Ground-state energy of a 4:1 mixture of point ions with Z = 1 and 8 in 2 dimensions

Classical point ions of the species P and Q, with charges Z = 1 and 8, fill a plane in the proportions 4:1. The pair energy is Z_i Z_j/r. A rigid background of charge density −1 neutralizes them, so a formula unit takes the area 12. Bound E₀, the infimum of the energy per formula unit P₄Q over all periodic arrangements, with any cell.

Bounds are rounded outwards (lower ones down, upper ones up). Gaps and other differences come from the printed bounds.

Write 1/r = ∫ exp(−τr²) dτ/√(πτ). Each Gaussian is nonnegative and so is its transform, so it contributes at least the larger of 0 and ½[12π/τ − 68], from the mean density and ΣZ² = 68, before the background removes the first term. They cross at τ = (3/17)π. Integrating gives Onsager's smearing bound, E₀ ≥ −2 × 68 × √(3/17) ≥ −57.14.

Neutral crystals can coexist as thick slabs, and their energies add. The table gives Ewald energies per particle. It has the pure crystals and the best compounds tried (overall or for this composition), whose free parameters are tuned within a range.
formula | structure type | if unmixed | change | value, at most
P | triangular | – | – | −1.96051
Q | triangular | – | – | −44.36140
PQ | checkerboard | −23.16096 | −0.12 | −23.28049
PQ₂ | snub square | −30.22777 | −0.082 | −30.30961
P₂Q | double rows (b/a = 2.2) | −16.09414 | −0.13 | −16.22034
P₂Q | centred honeycomb | −16.09414 | −0.12 | −16.21114
P₄Q | squares in squares | −10.44069 | −0.11 | −10.55333
P₆Q | triangles in triangles | −8.01778 | −0.11 | −8.13177
The lowest combination with the right composition is (1/2) P₂Q + (1/2) P₆Q, with E ≤ −52.7917. Here P₂Q is c2mm with a = 3.019 and b/a = 2.195, P at (0, 0.294), Q at (0, 0). Here P₆Q is p6mm with a = 4.021, Q at (0, 0), P at (0.425, 0.85).

More generally, replace each pair energy by a smooth h_ij(r) that is no larger. If the matrix of Fourier transforms ĥ_ij(k) is positive semidefinite, the sum of h over all pairs and self-pairs is a sum of squares over k, so keeping k = 0 alone gives E₀ ≥ [Σ n_i n_j ∫(h_ij − v_ij)/12 − Σ n_i h_ii(0)]/2, where n = 4, 1 and v_ij is the true pair energy. A semidefinite program takes h_ij as a Gaussian-smoothed pair energy plus a polynomial in r² times a Gaussian, and interval arithmetic verifies it. Its dual is the relaxed optimum, a set of neighbour shells (uncertified, and counted only above 0.02 neighbours) that no crystal need have. The table has the nearest shell of each kind of pair. Gaps are relative to the size of the upper bound.
method | P around P | Q around P | Q around Q | lower bound | gap | seconds (per Gaussian width)
Gaussians | – | – | – | −57.14 | 8.2% | –
degree 3 | 2.87 at 1.18 | 3.53 at 2.24 | – | −53.016 | 0.42% | 0.6
degree 7 | 2.3 at 1.19 | 2.6 at 2.05 | 2.55 at 3.47 | −52.898 | 0.20% | 0.9
degree 15 | 2.36 at 1.21 | 2.52 at 2.03 | 0.2 at 3.14 | −52.8910 | 0.19% | 1.8
degree 25 | 2.46 at 1.21 | 2.46 at 2.03 | 0.33 at 3.10 | −52.8875 | 0.18% | 3.5
So −52.8875 ≤ E₀ ≤ −52.7917. For comparison, P₂Q has 2 P around P at 1.62, 1 Q around P at 1.95 and 2 Q around Q at 3.02; P₆Q has 1 P around P at 1.04, 2 Q around P at 2.08 and 6 Q around Q at 4.02.

Do the species mix? For one species with Z = 1 at density 1, the same method proves an energy ε of at least −1.9605158 per particle. By scaling, a fully separated state, whatever its crystals, has E ≥ Σ n Z^(3/2) ε ≥ −52.2035, and the pure crystals above give E ≤ −52.2034. The combination above is lower, so mixing saves between 0.5882 and 0.6841 per formula unit.